Levels of a sum of two powers in two dimensions, bounded by its classical partition function

In the continuum in two dimensions, H = −∇² + V(r) (ħ = 1, mass ½), with V(r) = r³ + √r. Bound the lowest level E for |m| = 0, 1, 2, 3, 7, 9 and 10, from integrals of the Boltzmann factor e^(−tV). Errors, in brackets, are relative to the kinetic energy.

Bounds are rounded outwards (lower ones down, upper ones up). Errors come from the printed numbers, unless stated otherwise.

Dividing out r^|m| makes each of these levels a ground state in D = 2 + 2|m| dimensions. There the classical partition function is Z = cJ/t^(D/2), with J = ∫r^(D−1) e^(−tV) dr and c = 2^(1−D)/Γ(D/2). Golden–Thompson gives e^(−tE) ≤ Z for every t (Symanzik's bound). One can instead bound the kinetic energy by the density's entropy (log-Sobolev), and then use Gibbs' variational principle. That raises the bound to E ≥ (D ln(e/2) − ln Z)/t, which is exact for an oscillator. For comparison, Hardy's inequality gives E ≥ min[V + 0.25(D − 2)²/r²]. From above, ψ = e^(−tV/2) has the energy ⟨V⟩ + 0.25t²⟨V′²⟩, where V′ = 0.5/√r + 3r². Integrals are enclosed in interval arithmetic, and errors are measured from the middle of a validated node count's interval.

For m = 0, D = 2, c = 1/2 and 3.03190 < E < 3.03191, with a kinetic energy near 1.40.
- Symanzik, at t = 1: J ≈ 0.20054 and ln Z ≈ −2.2999, so E ≥ 2.29 (53%).
- Log-Sobolev, at t = 0.72: J ≈ 0.301922, so tE is at least about 0.61371 + 1.56223, and E ≥ 3.0221 (0.70%). Numerically, Gibbs' step causes 73% of the unrounded error.
- The trial state, at t = 0.71: ⟨V⟩ ≈ 1.6447 and ⟨V′²⟩ ≈ 11.3524, so E ≤ 3.076 (3.1%).

The log-Sobolev bound in the other sectors:
|m| | c | t | J | ln Z | lower
1 | 1/8 | 0.68 | 0.24407 | −2.7184 | 5.802 (0.74%)
2 | 1/64 | 0.64 | 0.38766 | −3.7676 | 8.763 (0.64%)
3 | 1/768 | 0.61 | 0.88006 | −4.7944 | 11.883 (0.56%)
7 | 1/165150720 | 0.55 | 147.10 | −9.1486 | 25.560 (0.34%)
9 | 1/190253629440 | 0.53 | 4020.8 | −11.3236 | 32.944 (0.29%)
10 | 1/7610145177600 | 0.52 | 24575 | −12.3578 | 36.747 (0.26%)

The other two lower bounds, the trial state's upper bound, and the true level with its uncertified kinetic energy:
|m| | Hardy | Symanzik | trial state | E between | ⟨T⟩
1 | 2.91 (98%) | 4.27 (52%) | 5.891 (2.2%) | 5.8241 and 5.8242 | 2.98
2 | 5.60 (68%) | 6.34 (52%) | 8.884 (1.9%) | 8.7932 and 8.7933 | 4.70
3 | 8.51 (52%) | 8.52 (52%) | 12.03 (1.7%) | 11.9196 and 11.9197 | 6.54
7 | 21.6 (27%) | 18.0 (52%) | 25.76 (1.0%) | 25.6098 and 25.6099 | 14.7
9 | 28.8 (22%) | 23.1 (52%) | 33.16 (0.85%) | 32.9990 and 32.9991 | 19.0
10 | 32.5 (20%) | 25.8 (52%) | 36.97 (0.78%) | 36.8031 and 36.8032 | 21.3

Hardy beats Symanzik for |m| = 7, 9 and 10, but never beats log-Sobolev here.